Exactly solvable pieces for the spin-1 Heisenberg model on a bond-depleted checkerboard lattice, J = (1, 1/3, 2/3)

Spins 1 sit on an infinite checkerboard lattice with 1/6 of its bonds removed. Its 2D cell has four sites (A1 to A4), and A2(0,1) is A2 shifted by (0,1) cells. Each cell's ten bonds form three symmetry classes:
class 1, J₁ = 1: A1–A2(0,1), A1–A3(1,0), A2–A4(1,0), A3–A4(0,1) (making squares)
class 2, J₂ = 1/3: A1–A2, A1–A3, A2–A4, A3–A4 (making squares)
class 3, J₃ = 2/3: A1–A4, A2–A3 (making dimers)
H = Σ J Sᵢ·Sⱼ counts each bond once, with ħ = 1. Bound the ground-state energy per site, e.

Decimal bounds are rounded outwards (lower ones down, upper ones up). Gaps and percentages come from the printed numbers.

Let cₖ be the mean of ⟨S·S⟩ over class k. The classes have 1, 1 and 1/2 bonds per site, so e = c₁ + (1/3)c₂ + (1/3)c₃. An operator inequality on a small piece, averaged over its symmetry copies, constrains c₁, c₂ and c₃ in any state. Minimizing e under such constraints gives a lower bound. A piece's sites are numbered as listed, and a sum of spins shares its letter with its quantum number.

Single bonds allow −2 ≤ c₁, c₂, c₃ ≤ 1, so e ≥ −10/3, with the optimum c = (−2, −2, −2).

Stars.
(a) On the three-arm star {A1, A4, A2(0,1), A3(1,0)}, K = S₂+S₃+S₄ and T = S₁+K give S₁·K = (1/2)T(T+1) − (1/2)K(K+1) − 1, with minimum −4 at (K, T) = (3, 2) (next −3 at (2, 1), then −2 at (1, 0)). Its bonds 1–3, 1–4 (class 1) and 1–2 (class 3) give 2c₁ + c₃ ≥ −4, which the last optimum's −6 violates.
(b) On the four-arm star {A1, A2, A3, A2(0,1), A3(1,0)}, K = S₂+S₃+S₄+S₅ and T = S₁+K give S₁·K = (1/2)T(T+1) − (1/2)K(K+1) − 1, with minimum −5 at (K, T) = (4, 3) (next −4 at (3, 2), then −3 at (2, 1)). Its bonds 1–4, 1–5 (class 1) and 1–2, 1–3 (class 2) give 2c₁ + 2c₂ ≥ −5, which the last optimum's −8 violates.
By (a) and (b), e = (1/3)(2c₁ + c₃) + (1/6)(2c₁ + 2c₂) ≥ −4/3 − 5/6 = −13/6, now at c = (−3/2, −1, −1).

Simplices.
(c) On the tetrahedron {A1, A2, A3, A4}, T = S₁+S₂+S₃+S₄ gives S₁·S₂ + S₁·S₃ + S₁·S₄ + S₂·S₃ + S₂·S₄ + S₃·S₄ = (1/2)T(T+1) − 4, with minimum −4 at T = 0 (next −3 at 1, then −1 at 2). Its bonds 1–2, 1–3, 2–4, 3–4 (class 2) and 1–4, 2–3 (class 3) give 4c₂ + 2c₃ ≥ −4, which the last optimum's −6 violates.
The new optimum also rests on a piece of an earlier kind.
(d) On the two-arm star {A1, A2(0,1), A3(1,0)}, K = S₂+S₃ and T = S₁+K give S₁·K = (1/2)T(T+1) − (1/2)K(K+1) − 1, with minimum −3 at (K, T) = (2, 1) (next −2 at (1, 0), then −1 at (1, 1) and (2, 2)). Its two bonds of class 1 give 2c₁ ≥ −3, which the last optimum's −3 just meets.
By (d), (a) and (c), e = (1/3)(2c₁) + (1/6)(2c₁ + c₃) + (1/12)(4c₂ + 2c₃) ≥ −1 − 2/3 − 1/3 = −2, now at c = (−3/2, −1/2, −1).

Complete multipartite pieces gain nothing, as c = (−3/2, −1/2, −1) still satisfies all 4 inequalities kept for these pieces, which aren't listed here.

Pieces with weighted inner bonds.
(e) On the 6-site piece {A1, A2(0,1), A3(1,0), A2, A3, A4}, K = S₄+S₅+S₆, L = S₂+S₃+K and T = S₁+L give 2S₁·L + S₄·S₅ + S₄·S₆ + S₅·S₆ = T(T+1) − L(L+1) + (1/2)K(K+1) − 5, with minimum −10 at (K, L, T) = (1, 3, 2) and (2, 4, 3) (next −9 at (0, 2, 1) and (3, 5, 4)). Its bonds 1–2, 1–3 (class 1), 1–4, 1–5, 4–6, 5–6 (class 2) and 1–6, 4–5 (class 3), counted with their weights, give 4c₁ + 6c₂ + 3c₃ ≥ −10, which the last optimum's −12 violates.
By (d), (a) and (e), e = (2/9)(2c₁) + (1/6)(2c₁ + c₃) + (1/18)(4c₁ + 6c₂ + 3c₃) ≥ −2/3 − 2/3 − 5/9 = −17/9, now at c = (−3/2, −1/6, −1).

Trial states give upper bounds.
Put A3 and A4 down and A1 and A2 up, reversing with each step along the second axis. Then 4 of 4, 2 of 4 and 2 of 2 bonds are antiparallel, so c = (−1, 0, −1) and e ≤ −4/3 < −1.3333.
On each antiparallel bond of class 1 or 3, with i up and j down, now apply exp(−2iθ SˣᵢSʸⱼ), and write s = sin θ, u = cos θ. These gates commute, and a partner of spin S shortens a site's mean spin by u^(2S). Summing 2S over a site's partners gives m = 6. With g = uᵐ⁻¹, a gated bond's ⟨S·S⟩ is multiplied by gᵢgⱼ + s(gᵢ + gⱼ), and any other's by u^(2S) for each partner that its ends don't share:
  c₁ = −u¹⁰ − 2su⁵
  c₂ = 0
  c₃ = −u¹⁰ − 2su⁵
At s = 0.18, c ≈ (−1.1797, 0, −1.1797) and e ≤ −1.5729.
Or isolate the square {A1, A4(1,1), A2(0,1), A3(1,0)}, repeated in every cell. Rotation-averaged ground states make all other bonds vanish. On {A1, A4(1,1), A2(0,1), A3(1,0)}, K = S₁+S₂, L = S₃+S₄ and T = K+L give K·L = (1/2)T(T+1) − (1/2)L(L+1) − (1/2)K(K+1), with minimum −6 at (K, L, T) = (2, 2, 0). So e ≤ (−6)/4 = −3/2 = −1.5.

Each row keeps the pieces above it, except in the last column. Gaps run from the exact fractions above to the −1.5729 of the gated state, relative to its magnitude.
pieces added | inequalities kept for these pieces (the strongest for each left side) | e ≥ | gap | e ≥ from these and single bonds
single bonds | 6 | −3.3334 | 112% | −3.3334
stars | 13 | −2.1667 | 38% | −2.1667
simplices | 1 | −2.0000 | 27% | −2.6667
complete multipartite pieces | 4 | −2.0000 | 27% | −2.5000
pieces with weighted inner bonds | 65 | −1.8889 | 20% | −2.2223
The last column also rests on:
  2c₂ + 2c₃ ≥ −6, from equal weights on the square {A1, A2, A3, A4} (opposite corners first)
  4c₁ ≥ −6, from equal weights on the square {A1, A4(1,1), A2(0,1), A3(1,0)} (opposite corners first)
  −12c₂ + 4c₃ ≥ −8, from weights 2 (1–2, 3–4) and −3 (1–3, 1–4, 2–3, 2–4) on the tetrahedron {A1, A4, A2, A3}
  4c₁ + 3c₂ + 2c₃ ≥ −9, from weights 2 (1–2, 1–3, 1–4, 1–5) and 1 (4–5) on the 5-site piece {A1, A2(0,1), A3(1,0), A2, A4}
  for simplices, e = c₁ + (1/6)c₃ + (1/12)(4c₂ + 2c₃) ≥ −2 − 1/3 − 1/3 = −8/3
  for complete multipartite pieces, e = (1/6)(2c₂ + 2c₃) + (1/4)(4c₁) ≥ −1 − 3/2 = −5/2
  for pieces with weighted inner bonds, e = (11/27)c₁ + (1/108)(−12c₂ + 4c₃) + (4/27)(4c₁ + 3c₂ + 2c₃) ≥ −22/27 − 2/27 − 4/3 = −20/9
Of the inequalities kept in all rows together, 74 aren't printed above, as no bound in the table needs them.

So −1.8889 ≤ e ≤ −1.5729. The gated state leaves slack 0.6406 in (d), 0.4609 in (a) and 1.7421 in (e). Multiplied by 2/9, 1/6 and 1/18, that is 45%, 24% and 31% of the gap of 0.3160. With e ≤ −1.5729, single bonds and the lettered inequalities force −1.500 ≤ c₁ ≤ −0.906; −1.043 ≤ c₂ ≤ 0.782; c₃ ≤ 0.782.

Varying J₃ alone also uses:
  4c₁ + 4c₂ + c₃ ≥ −9, from weights 2 (1–2, 1–3, 1–4, 1–5) and 1 (4–5) on the 5-site piece {A1, A2(0,1), A3(1,0), A2, A3}
The bound is then a broken line:
J₃ | optimal c | e ≥
0 to 1/6 | (−3/2, −1, 1) | −11/6 + (1/2)J₃
1/6 to 1/3 | (−3/2, −5/6, 1/3) | −16/9 + (1/6)J₃
1/3 to 10/9 | (−3/2, −1/6, −1) | −14/9 − (1/2)J₃
10/9 to 2 | (−1, 0, −2) | −1 − J₃